One- and two-photon Jaynes–Cummings model with a Stark term: bounds on ⟨a†a⟩

A doublet (σz = ±1, σ₊ = σ₋† = |↑⟩⟨↓|) couples to an untruncated oscillator a. In units of a's quantum,
H = a†a + 0.1σz − 0.5σz a†a + 0.6(a²σ₊ + a†²σ₋) + 0.2(aσ₊ + a†σ₋).
Enclose ⟨a†a⟩ in the lowest of the states that H connects to |1,↓⟩ (one quantum).

Bounds are rounded outwards (lower ones down, upper ones up), and pivots are rounded down. Widths come from the printed numbers.

a²σ₊ annihilates |1,↓⟩, and aσ₊ and a†²σ₋ alternately generate |1,↓⟩, |0,↑⟩, |2,↓⟩, |1,↑⟩, |3,↓⟩, …. In this chain d(n) = ⟨n|H|n⟩ and β(n) = ⟨n−1|H|n⟩², counting sites from 0.
|j+1,↓⟩: d(2j) = (j+1) − 0.1 + 0.5(j+1) = 1.5j + 1.4, β(2j) = 0.36j(j+1).
|j,↑⟩: d(2j+1) = j + 0.1 − 0.5j = 0.5j + 0.1, β(2j+1) = 0.04(j+1).
Thus d = 1.4, 0.1, 2.9, 0.6, 4.4, 1.1, 5.9, 1.6, … and β = 0, 0.04, 0.72, 0.08, 2.16, 0.12, 4.32, 0.16, ….

The lowest state is a trial state for H + εa†a, whose lowest level therefore obeys E(ε) ≤ E(0) + ε⟨a†a⟩. So E(0) is needed from above, and E(±ε) from below. The state ψ = (6, −50, 15, −15, 5, −3, 1) has Σψ² = 3021 and Σdψ² = 50.4 + 250 + 652.5 + 135 + 110 + 9.9 + 5.9 = 1213.7, and the links subtract 2(300√0.04 + 750√0.72 + 225√0.08 + 75√2.16 + 15√0.12 + 3√4.32) ≥ 1763.38, so ⟨H⟩ ≤ (1213.7 − 1763.38)/3021 ≤ −0.1819. Its own value of a†a, (36 + 450 + 225 + 75 + 18 + 4)/3021 ≈ 0.267, is no bound.

For ε = 0.05, d(2j) = 1.55j + 1.45 and d(2j+1) = 0.55j + 0.1. For any weight q > 0, a link can lower the energy by at most qψ(n)² + (β/q)ψ(n−1)², by a completed square. So H ≥ diag R, with R(n) = d(n) − q(n) − β(n+1)/q(n+1) and q(0) = 0. The weights q(2j) = 1.25(j+1) and q(2j+1) = 0.1(j+1) give, for n ≥ 1,
R(2j) = 1.55j + 1.45 − 1.25(j+1) − 0.4 = 0.3j − 0.2,
R(2j+1) = 0.55j + 0.1 − 0.1(j+1) − 0.288(j+1) = 0.162j − 0.288.
Beyond site 7, R(n) ≥ R(9) = 0.36 ≥ x = −0.1699, so there the pivots of H − x, eliminated inwards by p(n) = d(n) − x − β(n+1)/p(n+1), are at least q(n). From q(8) = 6.25, rounding down:
p(7): 1.9199 − 7.2/6.25 → 0.7679
p(6): 6.2699 − 0.16/0.7679 → 6.0615
p(5): 1.3699 − 4.32/6.0615 → 0.6572
p(4): 4.7199 − 0.12/0.6572 → 4.5373
p(3): 0.8199 − 2.16/4.5373 → 0.3438
p(2): 3.1699 − 0.08/0.3438 → 2.9372
p(1): 0.2699 − 0.72/2.9372 → 0.0247
p(0): 1.6199 − 0.04/0.0247 → 0.0004
All are positive, so E(0.05) ≥ −0.1699.

For ε = −0.05, d(2j) = 1.45j + 1.35 and d(2j+1) = 0.45j + 0.1. The same q gives R(2j) = 0.2j − 0.3 and R(2j+1) = 0.062j − 0.288. Beyond site 7, R(n) ≥ R(9) = −0.04 ≥ x = −0.1978, and from q(8) = 6.25:
p(7): 1.6478 − 7.2/6.25 → 0.4958
p(6): 5.8978 − 0.16/0.4958 → 5.575
p(5): 1.1978 − 4.32/5.575 → 0.4229
p(4): 4.4478 − 0.12/0.4229 → 4.164
p(3): 0.7478 − 2.16/4.164 → 0.229
p(2): 2.9978 − 0.08/0.229 → 2.6484
p(1): 0.2978 − 0.72/2.6484 → 0.0259
p(0): 1.5478 − 0.04/0.0259 → 0.0033
So E(−0.05) ≥ −0.1978.

Hence ⟨a†a⟩ ≥ (−0.1699 + 0.1819)/0.05 = 0.24 and ⟨a†a⟩ ≤ (−0.1819 + 0.1978)/0.05 = 0.318. With more digits in the energies, and ⟨a†a⟩ ≈ 0.272 as the scale:
last site kept | ε | lower | upper | width/⟨a†a⟩
3 | ±0.1 | 0.03 | 0.96 | 3.4
3 | ±0.01 | −1.89 | 2.49 | 16
3 | ±0.001 | −21.5 | 22.1 | 160
7 | ±0.1 | 0.22 | 0.58 | 1.3
7 | ±0.01 | 0.259 | 0.286 | 0.099
7 | ±0.001 | 0.20 | 0.34 | 0.51
13 | ±0.1 | 0.22 | 0.38 | 0.59
13 | ±0.01 | 0.265 | 0.278 | 0.048
13 | ±0.001 | 0.2709 | 0.2723 | 0.0051

The curvature −E″(0) ≈ 1.2 adds about 1.2|ε| to the width at small ε, while errors in the energies are divided by |ε|. From the row with last site 13 and ε = ±0.001, 0.2709 ≤ ⟨a†a⟩ ≤ 0.2723.